A waveguide of width 3 with three bulges

x | 0 | 2 | 8 | 10 | 11 | 17 | 19 | 20
ceiling | 3 | 4 | 3 | 4 | 3 | 4 | 4 | 3
floor | 0 | −1 | 0 | −1 | 0 | −1 | −1 | 0

Two hard walls run straight between these heights, and level beyond them. Bound the eigenvalues λₙ of −∇² below the continuum.

Bounds are rounded outwards (lower ones down, upper ones up), and all levels with the potential V are rounded down. Gaps and percentages come from the printed numbers, and those over 300% keep two significant digits.

The continuum's edge is π²/9 = 1.096623. A cross-section of width w costs at least V = π²/w², so the lowest level of −f″ + Vf is a lower bound. Trial states f(x) times the local transverse ground state instead see W = V + (π²(a² + ab + b²)/3 + (a − b)²/4)/w², where a and b are the floor's and ceiling's slopes. So every level of −f″ + Wf is an upper bound (Born–Huang).

x | w | a, b | Ww²
0 to 2 | 3 to 5 | −1/2, 1/2 | 13π²/12 + 1/4 = 10.94
2 to 8 | 5 to 3 | 1/6, −1/6 | 109π²/108 + 1/36 = 9.989
8 to 10 | 3 to 5 | −1/2, 1/2 | 13π²/12 + 1/4 = 10.94
10 to 11 | 5 to 3 | 1, −1 | 4π²/3 + 1 = 14.16
11 to 17 | 3 to 5 | −1/6, 1/6 | 109π²/108 + 1/36 = 9.989
17 to 19 | 5 | 0, 0 | π² = 9.870
19 to 20 | 5 to 3 | 1, −1 | 4π²/3 + 1 = 14.16

At the energy edge − κ², the solution that decays on the left starts with f′/f = κ. By Sturm, a level lies lower exactly if f has a node or ends with f′/f < −κ. In unit steps, integrate with each step's least V at κ = 0.76, and with its largest W at κ = 0.67. The integration carries unrounded values.

to x | w there | least V | f′/f | largest W | f′/f
1 | 4 | 0.617 | 0.492 | 1.216 | 0.734
2 | 5 | 0.395 | 0.240 | 0.684 | 0.446
3 | 14/3 | 0.395 | 0.088 | 0.459 | 0.165
4 | 13/3 | 0.453 | 0.019 | 0.532 | 0.038
5 | 4 | 0.526 | 0.025 | 0.624 | 0.014
6 | 11/3 | 0.617 | 0.117 | 0.743 | 0.105
7 | 10/3 | 0.734 | 0.287 | 0.899 | 0.307
8 | 3 | 0.888 | 0.491 | 1.110 | 0.560
9 | 4 | 0.617 | 0.397 | 1.216 | 0.706
10 | 5 | 0.395 | 0.189 | 0.684 | 0.437
11 | 3 | 0.395 | 0.050 | 1.573 | 0.862
12 | 10/3 | 0.888 | 0.363 | 1.110 | 0.722
13 | 11/3 | 0.734 | 0.421 | 0.899 | 0.572
14 | 4 | 0.617 | 0.366 | 0.743 | 0.428
15 | 13/3 | 0.526 | 0.273 | 0.624 | 0.282
16 | 14/3 | 0.453 | 0.161 | 0.532 | 0.125
17 | 5 | 0.395 | 0.027 | 0.459 | −0.068
18 | 5 | 0.395 | −0.100 | 0.395 | −0.372
19 | 5 | 0.395 | −0.257 | 0.395 | −1.094
20 | 3 | 0.395 | −0.527 | 1.573 | −2.469

The first ends above −0.76 with no node, so no level is below 0.5190. The second ends below −0.67, so λ₁ ≤ 0.6478. These and finer steps give these levels, where with V only the first is a bound:

step | levels with V | with W
1 | 0.5307, 0.5833, 0.6864, 0.8642, 0.9818 | 0.6386, 0.7341, 1.0203, 1.096556
1/4 | 0.5560, 0.6247, 0.7748, 0.9180, 1.0394 | 0.5961, 0.6758, 0.9163, 1.0099
1/32 | 0.5646, 0.6382, 0.8050, 0.9369, 1.0584 | 0.5860, 0.6610, 0.8840, 0.9850

Cutting off a lead 1.5 widths down with a Robin wall of coefficient κ leaves a tail that costs at least its threshold minus κ². So λₙ is at least the smaller of that and the cut region's n-th level, which finite elements bound by Lehmann–Goerisch. The same functions, with tails that decay at the rate κ, give upper bounds. Binding is the edge minus the upper bound.

n | κ | lower | upper | binding/edge | gap/binding
1 | 0.7186 | 0.580101 | 0.580104 | 47.1% | 0.00058%
2 | 0.6646 | 0.654784 | 0.654785 | 40.3% | 0.00023%
3 | 0.4937 | 0.852814 | 0.852826 | 22.2% | 0.0049%
4 | 0.3579 | 0.968449 | 0.968456 | 11.7% | 0.0055%
5 | 0.1029 | 1.086012 | 1.086023 | 0.97% | 0.10%

Neumann cuts at x = 0 and 20 leave level 6 at or above 1.336, so exactly five levels lie below the edge. Of the binding energies of the first five, in steps of 1/32, V gives 103%, 104%, 120%, 125% and 360%, and W gives 99%, 99%, 87%, 87% and nothing.